Free energy of a lattice gas with plaquette interactions

Each site of the infinite square lattice is empty (0) or occupied (1). Every 2×2 block has Boltzmann weight 2 with no particle, just an adjacent pair or four particles; 1 with one particle or three particles; and is otherwise forbidden. Bound κ = lim Z^(1/N), where Z sums these weights on a rectangle of N sites with free boundaries. The free energy per site is −kT ln κ.

Bounds are rounded outwards (lower ones down, upper ones up). Gaps and percentages come from the printed numbers.

Let λₙ and μₙ be the growth factors of Z per row on an open strip and on a cylinder, with rows of n sites. Building Z column by column instead uses a matrix S that is symmetric, because the weights are mirror symmetric. It is also positive semidefinite, by Schur's product theorem, since the matrix of weights between the left and right sides of a plaquette is. Rayleigh's principle for S, with half of a strip as trial vector, gives κ^(n−m) ≥ λₙ/λₘ for any m < n, and tr Sⁿ gives κⁿ ≤ μₙ (Calkin–Wilf).

Each growth factor is the top eigenvalue of a transfer matrix T. Rows equivalent under spatial symmetry or exchanging 0 with 1 form one class. Entry (i, j) sums the weights of all rows of class j that can follow one of class i. Rows that are forbidden, or that nothing can follow, are left out.

Strip of 1, on 0 alone: λ₁ = 2.
Strip of 2, on 00, 01: T = [4 2; 2 2], so λ₂ = 3 + √5 ≈ 5.2361.
Cylinder of 2, joined both ways round, on 00, 01: T = [8 2; 2 4], so μ₂ = 6 + 2√2 ≈ 8.8284.
Strip of 3, on 000, 001, 010: T = [8 8 2; 4 6 2; 2 4 4] has the characteristic factor x³ − 18x² + 60x − 40, so λ₃ ≈ 13.887.
Cylinder of 3, on 000, 001: T = [16 12; 4 12], so μ₃ = 14 + 2√13 ≈ 21.211.
Strip of 4, on 0000, 0001, 0010, 0011, 0101, 0110: T = [16 16 8 8 2 4; 8 12 6 4 2 4; 4 6 10 4 4 2; 8 8 8 8 2 2; 2 4 8 2 8 0; 4 8 4 2 0 8] maps (43, 27, 20, 27, 14, 18) to (1596, 996, 734, 1000, 520, 666), so 734/20 ≤ λ₄ ≤ 520/14. Numerically, λ₄ ≈ 36.976.
Cylinder of 4, on 0000, 0001, 0011, 0101: T = [32 32 16 2; 8 26 8 4; 8 16 18 0; 2 16 0 16] maps (49, 22, 21, 12) to (2632, 1180, 1122, 642), so 1122/21 ≤ μ₄ ≤ 2632/49. Numerically, μ₄ ≈ 53.634.
Strip of 5, on 00000, 00001, 00010, 00011, 00100, 00101, 00110, 01001, 01010, 01110: T = [32 32 16 32 8 8 16 8 2 8; 16 24 12 16 4 6 12 8 2 8; 8 12 18 12 4 10 8 10 4 4; 16 16 12 24 8 8 12 6 2 4; 8 8 8 16 16 16 8 4 4 2; 4 6 10 8 8 20 2 4 8 2; 8 12 8 12 4 2 18 10 0 4; 4 8 10 6 2 4 10 20 0 0; 2 4 8 4 4 16 0 0 16 4; 8 16 8 8 2 4 8 0 4 16] maps (43, 27, 20, 27, 20, 14, 18, 13, 10, 17) to (4244, 2648, 1954, 2662, 1966, 1392, 1782, 1286, 994, 1704), so 1954/20 ≤ λ₅ ≤ 1704/17. Numerically, λ₅ ≈ 98.579.
Cylinder of 5, on 00000, 00001, 00011, 00101: T = [64 80 80 20; 16 56 36 28; 16 36 56 12; 4 28 12 48] maps (33, 15, 14, 8) to (4592, 2096, 1948, 1104), so 1104/8 ≤ μ₅ ≤ 2096/15. Numerically, μ₅ ≈ 139.23.
Cylinder of 6, on 000000, 000001, 000011, 000101, 000111, 001001, 001011, 010101: T = [128 192 192 48 96 24 48 2; 32 120 80 58 40 24 48 4; 32 80 120 16 40 24 42 0; 8 58 16 108 24 4 32 16; 32 80 80 48 80 2 16 4; 8 48 48 8 2 72 64 0; 8 48 42 32 8 32 76 0; 2 24 0 96 12 0 0 64] maps (21, 10, 9, 5, 9, 5, 5, 3) to (7806, 3614, 3322, 1876, 3254, 1818, 1798, 1062), so 1062/3 ≤ μ₆ ≤ 1876/5. Numerically, μ₆ ≈ 366.23.
Cylinder of 7, on 0000000, 0000001, 0000011, 0000101, 0000111, 0001001, 0001011, 0010011, 0010101: T = [256 448 448 112 448 112 224 112 28; 64 256 176 120 176 100 200 80 44; 64 176 256 36 176 80 136 120 12; 16 120 36 212 80 40 164 8 112; 64 176 176 80 256 56 136 36 28; 16 100 80 40 56 148 148 88 48; 16 100 68 82 68 74 202 50 48; 16 80 120 8 36 88 100 212 0; 4 44 12 112 28 48 96 0 192], so μ₇ ≈ 969.75.

Each eigenvalue lies between a Rayleigh quotient and the largest ratio (Tv)ᵢ/vᵢ of a positive vector (Collatz–Wielandt), and what follows uses those enclosures unrounded, or the exact values. The table skips some odd n, takes the best m, and gives the least gap so far in ln κ over the estimated entropy, Δ ≈ 0.52 per site.
n | m | κ ≥ | κ ≤ | gap/Δ | time
2 | 1 | 2.6180 | 2.9713 | 24% | <0.01 s
3 | 2 | 2.6521 | 2.7682 | 8.2% | <0.01 s
4 | 3 | 2.6626 | 2.7062 | 3.1% | <0.01 s
5 | 4 | 2.6660 | 2.6838 | 1.3% | <0.01 s
6 | 5 | 2.6670 | 2.6749 | 0.57% | <0.01 s
8 | 7 | 2.6675 | 2.6693 | 0.13% | <0.01 s
10 | 9 | 2.66761 | 2.66801 | 0.029% | 0.01 s
12 | 11 | 2.66761 | 2.66773 | 0.0087% | 0.04 s
14 | 13 | 2.667620 | 2.667648 | 0.0020% | 0.2 s
16 | 15 | 2.6676201 | 2.6676276 | 0.00054% | 0.6 s

In ln κ, the row n = 4 lies 0.36% of Δ below the best lower bound and 2.8% above the best upper one, whereas the naive λ₄^(1/4) = 2.466 lies 15% below the lower.

Altogether 0.9811867 ≤ ln κ ≤ 0.9811896. Averaging each interaction independently, like Pauling, gives κ ≈ 2 × 5/4 = 2.5000, whose logarithm lies 12% of Δ below the lower bound.